Weighted clusters for the spin-1/2 Heisenberg model on a bond-depleted triangular lattice, J = (1, 1, 1)

Spins 1/2 sit on an infinite triangular lattice with 4/9 of its bonds removed. Its 2D cell has three sites (A1, A2, B), and A2(−1,1) is A2 shifted by (−1,1) cells. Each cell's five bonds form three symmetry classes:
class 1, J₁ = 1: A1–A2, A1–A2(−1,1) (making chains)
class 2, J₂ = 1: A1–B(0,1), A2–B (making three-site paths)
class 3, J₃ = 1: A1–A2(−1,0) (making dimers)
H = Σ J Sᵢ·Sⱼ counts each bond once, with ħ = 1. Bound the ground-state energy per site, e.

Bounds are rounded outwards (lower ones down, upper ones up). Unless stated otherwise, gaps and percentages come from the printed numbers.

Let c₁, c₂, c₃ be the means of ⟨S·S⟩ over each class. Then e = (2/3)c₁ + (2/3)c₂ + (1/3)c₃. Adding angular momenta shows 2c₂ ≥ −1 on a two-arm star (B, A2, A1(0,−1)) and 2c₁ + c₂ + c₃ ≥ −3/2 on a four-arm star (A1, A2, A2(−1,0), B(0,1), A2(−1,1)). Multiplying by 1/6 and 1/3 and summing gives e ≥ −0.6667.

Any state bounds e from above. These repeat a unit along the given cell vectors, perhaps with commuting or disjoint gates on top, so that interval arithmetic can evaluate them on the infinite lattice.
optimized unit | repeated by | e ≤
twelve unentangled spins | (2,2) (1,−1) | −0.3324
twelve spins with 20 commuting gates exp(−iθSᶻSᶻ), one a bond, in local axes | (2,2) (1,−1) | −0.4689
one 12-site cluster | (2,2) (1,−1) | −0.4582
one 12-site cluster joined by three 4-site gates | (2,2) (1,−1) | −0.4869

For Anderson's cluster bound, spread one cell's total couplings, 2 for c₁, 2 for c₂ and 1 for c₃, over the matching terms in a cluster, to make an operator W. Averaged over its symmetry copies, ⟨W⟩ = 3e in the ground state, so e ≥ λ/3 for its lowest eigenvalue λ. The weights can be tuned, and other terms added with weights that cancel over equivalent places, since neither changes that average. These are six of 48 clusters tried with tuned weights, each the best trade-off of bound and simplicity in its size range, except V, picked as a weaker contrast:
I, B with its two neighbours and four further sites: B, A2, A1(0,−1), A1, A2(−1,0), A2(0,−1), A1(1,−1)
II, B with its two neighbours and six further sites: B, A2, A1(0,−1), A1(1,0), A2(−1,−1), A1, A2(−1,0), A2(0,−1), A1(1,−1)
III, B with its two neighbours and eight further sites: B, A2, A1(0,−1), A1(1,0), A1, A1(1,−1), A2(−1,−1), A2(−1,0), A2(0,−1), B(−1,0), B(0,−1)
IV, a pentagon with six of its eight neighbours and two further sites: A1, A2, B, A1(0,−1), A2(−1,0), A2(0,−1), A1(1,−1), B(−1,0), B(0,1), A1(1,0), A2(−1,−1), A2(0,1), A1(−1,−1)
V, B with its two neighbours and ten further sites: B, A2, A1(0,−1), A1, A2(−1,0), A2(0,−1), A1(1,−1), A1(−1,0), A2(1,−1), A2(−1,1), A1(1,−2), B(1,−1), B(−1,1)
VI, a class-3 bond with its six neighbours and eight further sites: A1, A2(−1,0), B(−1,0), B(0,1), A2, A1(−1,0), A1(0,−1), A2(−1,1), B, B(−1,1), A2(0,1), A1(−1,−1), A1(1,0), A1(0,1), A2(−2,0), A2(−1,−1)

The table has certified lower bounds on e, with the number of free weights in brackets. The gap is from a row's best bound to the best trial state's energy, relative to that energy's magnitude, 0.4869.
cluster | sites | bonds by class | equal weights | tuned weights | added pair terms | added four-site terms | gap | seconds
I | 7 | 4+2+2 | −0.6124 | none free | none free | none free | 26% | <0.1
II | 9 | 4+2+4 | −0.5723 | −0.5714 (1) | −0.5521 (2) | none free | 13% | 0.1
III | 11 | 4+4+4 | −0.6288 | −0.5645 (5) | −0.5427 (16) | −0.5377 (129) | 10% | 25
IV | 13 | 6+6+4 | −0.5978 | −0.5501 (6) | −0.5401 (18) | not run | 11% | 1
V | 13 | 8+6+2 | −0.6141 | −0.6093 (2) | −0.6056 (7) | not run | 24% | 0.7
VI | 16 | 8+8+5 | −0.5842 | −0.5434 (4) | −0.5350 (13) | not run | 9.9% | 17
On VI, tuned weights close 42% of the gap from −0.5842 and added pair terms 8.6%. The 11 sites of III beat the 13 of V by 0.0679.

Number the sites of VI from 1 to 16. Each row's terms share its weight evenly.
for | terms | equal weight | mean in a ground state of that W | tuned weight
c₁ | 1–5, 1–8, 2–6, 2–7 | 1 | −0.192 | 1.56
c₁ | 11–13, 11–14, 12–15, 12–16 | 1 | −0.470 | 0.44
c₂ | 1–4, 2–3 | 0.5 | −0.621 | 0.84
c₂ | 3–12, 4–11 | 0.5 | −0.060 | 0.44
c₂ | 5–9, 6–10, 7–9, 8–10 | 1 | −0.447 | 0.72
c₃ | 1–2 | 0.2 | −0.116 | 0.56
c₃ | 5–13, 6–15, 7–16, 8–14 | 0.8 | −0.351 | 0.44
Equal weights let c₂ be −0.621 on 1–4 but −0.060 on the equivalent 3–12. Tuning gives these two terms the weights 0.42 and 0.22, and both means become −0.382 in a mixture of the tuned W's lowest states. For total Sᶻ = 0, 1, 2, 3, 4, W's lowest levels are −1.6302, −1.6300, −1.5963, −1.4623, −1.1923, and no other sector goes below the least of them. With these rounded weights, interval Cholesky factorization proves W ≥ −1.6303, so e ≥ −0.5435. The table's −0.5434 comes from a separate certificate, with the weights tuned to seven decimals.

That optimum still tells apart operators that the lattice makes equivalent. Added terms equalize the sets (a), (b) and (c) in turn, each the best of up to four tried, using five of the nine further free weights.
set | added terms | mean just before its turn | weight
(a) | S·S on 1–9, 1–10, 2–9, 2–10 | 0.068 | −0.02
(a) | S·S on 3–6, 3–7, 4–5, 4–8 | 0.117 | 0.27
(a) | S·S on 3–15, 3–16, 4–13, 4–14 | 0.054 | −0.25
(b) | S·S on 1–6, 1–7, 2–5, 2–8 | 0.028 | 0.58
(b) | S·S on 1–13, 1–14, 2–15, 2–16 | 0.019 | −0.22
(b) | S·S on 5–11, 6–12, 7–12, 8–11 | −0.010 | −0.36
(c) | S·S on 1–11, 2–12 | 0.104 | −0.22
(c) | S·S on 5–7, 6–8 | 0.126 | 0.22
The seven earlier weights are now 1.89, 0.11, 1.19, 0.32, 0.49, 0.81, 0.19. With this rounding, W ≥ −1.6077, so e ≥ −0.5359, a gain of 0.0076. With unrounded weights, the three steps bring 62%, 26% and 12% of the gain. The table's −0.5350 comes from a separate certificate, with all 13 free weights tuned to seven decimals.

The best lower bound is the table's entry for VI with added pair terms, whose certificate isn't printed. So −0.5350 ≤ e ≤ −0.4869, which is 0.1545 to 0.2026 below the unentangled state's −0.3324. Diagonalizing 18 sites with periods (2,−2) (1,2) gives an uncertified −0.5100.
uncertified mean | optimum of cluster VI | best trial state | difference × coefficient in e
c₁ | −0.2961 | −0.2023 | 0.0625
c₂ | −0.3785 | −0.4000 | −0.0143
c₃ | −0.2557 | −0.2561 | −0.0001
The last column adds up to 0.0481, which is cluster VI's gap.

Retuning cluster IV, without added terms, at other values of J₂ gives these bounds, beside its uncertified means:
J₂ | e ≥ | c₁ | c₂ | c₃
0.25 | −0.4206 | −0.43 | −0.11 | −0.35
0.5 | −0.4477 | −0.42 | −0.22 | −0.29
0.75 | −0.4920 | −0.38 | −0.31 | −0.26
1.25 | −0.6177 | −0.26 | −0.42 | −0.28
1.5 | −0.6907 | −0.22 | −0.45 | −0.28
2 | −0.8445 | −0.18 | −0.47 | −0.28
Used as a trial state at another J₂, the original ground state has energy e + ((2/3)c₂)(J₂ − 1), which can't be below that row's bound. Since e ≤ −0.4869, J₂ = 2 gives c₂ ≥ (−0.8445 + 0.4869)/(2/3) ≥ −0.537 and J₂ = 0.25 gives c₂ ≤ (−0.4206 + 0.4869)/(−0.5) ≤ −0.132.